Two-electron density-matrix bounds for HNBr with N–Br at 3.7 Å, (7e, 6o)

The model geometry is Cs, with these bond lengths in Å: N–Br 1.83; N–H 1.03. Angle: H–N–Br 102°. From there N–Br is set to 3.7 Å, the pieces moving rigidly. H is the Coulomb Hamiltonian of 7 electrons in the 6 natural orbitals of a ²A″ CASSCF/cc-pVDZ solution, with 18 inner orbitals (13 a′, 5 a″) kept full. This finite model is defined by its integrals in double precision, and its lower bounds say nothing about the continuum.

Orbitals (Cs labels; main atomic weights):
1 (a′): on N; N 2s 84%, N 2p 14%
2 (a′): σ(N–H); N 2p 55%, H 1s 38%
3 (a′): σ(N–Br); Br 4p 51%, N 2p 49%
4 (a″): N 2pπ
5 (a′): σ*(N–Br); N 2p 51%, Br 4p 49%
6 (a′): σ*(N–H); H 1s 56%, N 2p 30%

The determinant Φ with occupations |222100⟩ and unpaired spins up lies at −2627.1196 hartree. E is H's lowest doublet eigenvalue, in millihartree (mEh) from there, and −E will be called the correlation energy. How closely does each positivity condition bound E, and what does it forbid?

Energy bounds are rounded outwards (lower ones down, upper ones up). The gaps and percentages that follow come from the printed numbers, and are rounded down where marked ≥.

⟨H⟩ is linear in the one- and two-electron density matrices (the moments), so its minimum under conditions that every state obeys is a lower bound, here certified in interval arithmetic. The minimizing moments are called the optimum. With annihilators a, occupations n = a†a and their total N, ⟨B†B⟩ ≥ 0 for any linear combination B of monomials aa (D), a†a† (Q) or a†a (G). For aaa (T1) or a†aa (T2), the three-electron terms cancel in ⟨B†B + BB†⟩ ≥ 0. With S_z = S = 1/2, the sum rules are ⟨X(N↑ − 4)⟩ = ⟨X(N↓ − 3)⟩ = ⟨XS₊⟩ = 0 for X = 1 or a†a. They fix 6 ↑↑, 12 ↑↓ and 3 ↓↓ electron pairs, and 1, 6 and 3 hole pairs. The 578 distinct moments fill blocks of these sizes.
operators | A′ | A″
D, Q, ΔS_z = 0 | 26 | 10
D, Q, ΔS_z = ±1 | 10 | 5
G, ΔS_z = 0 | 52 | 20
G, ΔS_z = ±1 | 26 | 10
T1, ΔS_z = ±1/2 | 55 | 35
T1, ΔS_z = ±3/2 | 10 | 10
T2, ΔS_z = ±1/2 | 195 | 111
T2, ΔS_z = ±3/2 | 55 | 35

H couples Φ by V = 215 mEh to a function with occupations |220120⟩ that lies Δ = 56 above it, so those two alone reach about Δ/2 − √(V² + Δ²/4) = −189. Full CI (95 ²A″ functions) gives a state Ψ with the leading weights |222100⟩ 0.422, |220120⟩ 0.324, |221110⟩ 0.238, |202102⟩ 0.0044, |200122⟩ 0.0034, |201112⟩ 0.0025 and occupations 1.997, 1.976, 1.099, 1.000, 0.901, 0.028. With such a weight, Φ may lie well above the Hartree–Fock determinant, which would make relative gaps look smaller. Ψ proves E ≤ −232.1339 and is numerically exact, so a lower bound's gap to that is its own slack. Among cheaper upper bounds, CISD (52 functions) gives −218.6 and CISDT (86 functions) gives −225.0, with excitations counted by orbital occupations.

In the ladder, Pauli caps each spin orbital at one electron. An eigenvalue is the least value of a condition's mean square over B with coefficients of norm 1, and the last column has those below −10⁻⁵ of the next two conditions, at each optimum.
conditions | E ≥ | gap | gap over −E | seconds | eigenvalues
D | −2983 | 2750.8661 | 1185% | 0.1 | Q −2.4, G −8.5
D+Pauli | −1975 | 1742.8661 | 751% | 0.1 | Q −0.99, G −3.8
DQ | −327.5 | 95.3661 | 41% | 0.1 | G −0.45, T1 −0.29
DG | −260.5 | 28.3661 | 12% | 0.2 | Q −0.096, T1 −0.091
DQG | −235.73 | 3.5961 | 1.5% | 0.3 | T1 −0.0071, T2 −0.0097
DQG+T1 | −232.796 | 0.6621 | 0.29% | 0.6 | T2 −0.00084
DQG+T2 | −232.1463 | 0.0124 | 0.0053% | 2.9 | –
DQG+T1+T2 | −232.1463 | 0.0124 | 0.0053% | 3.5 | –

D alone lets orbital 1 [on N] hold 3.33 electrons, and Pauli closes 37% of the D gap.

The D+Pauli optimum violates Q, for example on orbital 1 [on N]. For B = a†₁↑a†₁↓, B†B = (1−n₁↑)(1−n₁↓) = 1 − n₁↑ − n₁↓ + n₁↑n₁↓ has the rounded mean 0.000 in Ψ, but −0.583 in that optimum. In all, Q closes 95% of the D+Pauli gap. Imposing this inequality alone gives E ≥ −1948, or 1.6% of the gain from Q.

The DQ optimum violates G, for example on orbitals 3 [σ(N–Br)], 4 [N 2pπ] and 5 [σ*(N–Br)]. Take B₁ = a†₄↑a₅↓ and B₂ = a†₄↑a₃↓.
rounded mean of | Ψ | DQ
B₁†B₁ = (1−n₄↑)n₅↓ = n₅↓ − n₄↑n₅↓ | 0.001 | 0.042
B₂†B₂ = n₃↓(1−n₄↑) = n₃↓ − n₃↓n₄↑ | 0.001 | 0.024
B₁†B₂ = (1 − n₄↑)a†₅↓a₃↓ | 0.000 | 0.084
In the last column the cross term's size exceeds the Cauchy–Schwarz limit √(0.042×0.024) = 0.032. For B = B₁ − B₂, ⟨B†B⟩ = 0.042 + 0.024 − 2×0.084 = −0.102, against 0.002 in Ψ. In all, G closes 96% of the DQ gap. Imposing this 2×2 block alone gains next to nothing. All of G on these 3 orbitals gives E ≥ −327.2, or 0.3% of the gain from G.

The DG optimum violates Q, for example on orbitals 1 [on N] and 4 [N 2pπ]. Take B₁ = a†₄↑a†₄↓ and B₂ = a†₁↑a†₁↓.
rounded mean of | Ψ | DG
B₁†B₁ = (1−n₄↑)(1−n₄↓) = 1 − n₄↑ − n₄↓ + n₄↑n₄↓ | 0.000 | 0.024
B₂†B₂ = (1−n₁↑)(1−n₁↓) = 1 − n₁↑ − n₁↓ + n₁↑n₁↓ | 0.000 | 0.016
B₁†B₂ = a₄↓a₄↑a†₁↑a†₁↓ = a†₁↑a†₁↓a₄↓a₄↑ | 0.000 | −0.061
In the last column the cross term's size exceeds the Cauchy–Schwarz limit √(0.024×0.016) = 0.020. For B = B₁ + B₂, ⟨B†B⟩ = 0.024 + 0.016 − 2×0.061 = −0.082, against 0.000 in Ψ. In all, Q closes 87% of the DG gap. Imposing this 2×2 block alone gives E ≥ −257.5, or 12% of the gain from Q. All of Q on these 2 orbitals gives E ≥ −257.3, or 13% of that gain.

The DQG optimum violates T1, for example on orbitals 2 [σ(N–H)], 3 [σ(N–Br)], 5 [σ*(N–Br)] and 6 [σ*(N–H)]. Take B₁ = a₆↓a₅↑a₂↓ and B₂ = a₆↓a₃↓a₂↑ (braces are anticommutators).
rounded mean of | Ψ | DQG
{B₁†, B₁} = n₂↓n₅↑n₆↓ + (1−n₂↓)(1−n₅↑)(1−n₆↓) = 1 − n₂↓ − n₅↑ − n₆↓ + n₂↓n₅↑ + n₂↓n₆↓ + n₅↑n₆↓ | 0.0026 | 0.0012
{B₂†, B₂} = n₂↑n₃↓n₆↓ + (1−n₂↑)(1−n₃↓)(1−n₆↓) | 0.0011 | 0.0003
{B₁†, B₂} = [n₆↓ + (1−n₆↓)]a†₂↓a†₅↑a₃↓a₂↑ = a†₂↓a†₅↑a₃↓a₂↑ | 0.0001 | 0.0041
In the last column the cross term's size exceeds the Cauchy–Schwarz limit √(0.0012×0.0003) = 0.0006. For B = B₁ − B₂, ⟨B†B + BB†⟩ = 0.0012 + 0.0003 − 2×0.0041 = −0.0067, against 0.0035 in Ψ. In all, T1 closes 82% of the DQG gap. Imposing this 2×2 block alone gives E ≥ −235.64, or 3.1% of the gain from T1. All of T1 on these 4 orbitals gives E ≥ −235.34, or 13% of that gain.

The DQG optimum violates T2, for example on orbitals 2 [σ(N–H)], 3 [σ(N–Br)], 5 [σ*(N–Br)] and 6 [σ*(N–H)]. Take B₁ = a†₅↑a₆↑a₂↑ and B₂ = a†₃↓a₆↑a₂↓.
rounded mean of | Ψ | DQG
{B₁†, B₁} = n₂↑(1−n₅↑)n₆↑ + (1−n₂↑)n₅↑(1−n₆↑) = n₅↑ − n₂↑n₅↑ + n₂↑n₆↑ − n₅↑n₆↑ | 0.0030 | 0.0020
{B₂†, B₂} = n₂↓(1−n₃↓)n₆↑ + (1−n₂↓)n₃↓(1−n₆↑) | 0.0014 | −0.0006
{B₁†, B₂} = −[n₆↑ + (1−n₆↑)]a†₂↑a†₃↓a₅↑a₂↓ = −a†₂↑a†₃↓a₅↑a₂↓ | −0.0001 | −0.0041
The last column's −0.0006 for B₂ is already impossible, and the cross term makes it worse. For B = B₁ + B₂, ⟨B†B + BB†⟩ = 0.0020 − 0.0006 − 2×0.0041 = −0.0068, against 0.0042 in Ψ. In all, T2 closes 99.7% of the DQG gap. Imposing this 2×2 block alone gives E ≥ −235.64, or 2.5% of the gain from T2. All of T2 on these 4 orbitals gives E ≥ −234.97, or 21% of that gain.

The DQG+T1 optimum violates T2, for example on orbitals 3 [σ(N–Br)], 4 [N 2pπ] and 5 [σ*(N–Br)]. Take B₁ = a†₃↓a₄↓a₄↑ and B₂ = a†₅↓a₄↓a₄↑.
rounded mean of | Ψ | DQG+T1
{B₁†, B₁} = (1−n₃↓)n₄↑n₄↓ + n₃↓(1−n₄↑)(1−n₄↓) = n₃↓ − n₃↓n₄↑ − n₃↓n₄↓ + n₄↑n₄↓ | 0.00000 | 0.00003
{B₂†, B₂} = n₄↑n₄↓(1−n₅↓) + (1−n₄↑)(1−n₄↓)n₅↓ | 0.00000 | 0.00001
{B₁†, B₂} = −[n₄↑n₄↓ − (1−n₄↑)(1−n₄↓)]a†₅↓a₃↓ = (1 − n₄↑ − n₄↓)a†₅↓a₃↓ | 0.00000 | −0.00014
In the last column the cross term's size exceeds the Cauchy–Schwarz limit √(0.00003×0.00001) = 0.00002. For B = B₁ + B₂, ⟨B†B + BB†⟩ = 0.00003 + 0.00001 − 2×0.00014 = −0.00024, against 0.00000 in Ψ. In all, T2 closes 98% of the DQG+T1 gap. Imposing this 2×2 block alone gains next to nothing. All of T2 on these 3 orbitals gives E ≥ −232.794, or 0.3% of the gain from T2.

The optima's moments, here and above, are uncertified. In this selection, n with no arrow counts both spins, and S is an orbital's spin.
rounded mean of | Ψ | DQG+T1+T2 | DQG+T1 | DQG | DQ
n₁ | 1.997 | 1.997 | 1.996 | 1.992 | 1.888
n₂ | 1.976 | 1.976 | 1.975 | 1.972 | 1.842
n₃ | 1.099 | 1.099 | 1.110 | 1.119 | 1.144
n₄ | 1.000 | 1.000 | 1.000 | 1.004 | 1.028
n₅ | 0.901 | 0.901 | 0.891 | 0.886 | 0.993
n₆ | 0.028 | 0.028 | 0.028 | 0.028 | 0.106
a†₅↑a†₅↓a₃↓a₃↑ | −0.375 | −0.375 | −0.374 | −0.372 | −0.227
a†₆↑a†₆↓a₂↓a₂↑ | −0.101 | −0.101 | −0.101 | −0.106 | −0.208
a†₆↑a†₆↓a₁↓a₁↑ | −0.020 | −0.020 | −0.026 | −0.033 | −0.050
S₃·S₄ | −0.121 | −0.120 | −0.117 | −0.115 | −0.170
S₄·S₅ | −0.120 | −0.120 | −0.122 | −0.123 | −0.120

So −232.1463 ≤ E ≤ −232.1339. CISD provably holds at least 218.6/235.73 ≥ 92.7% of the correlation energy by DQG, and 218.6/232.1463 ≥ 94.1% by DQG+T1+T2.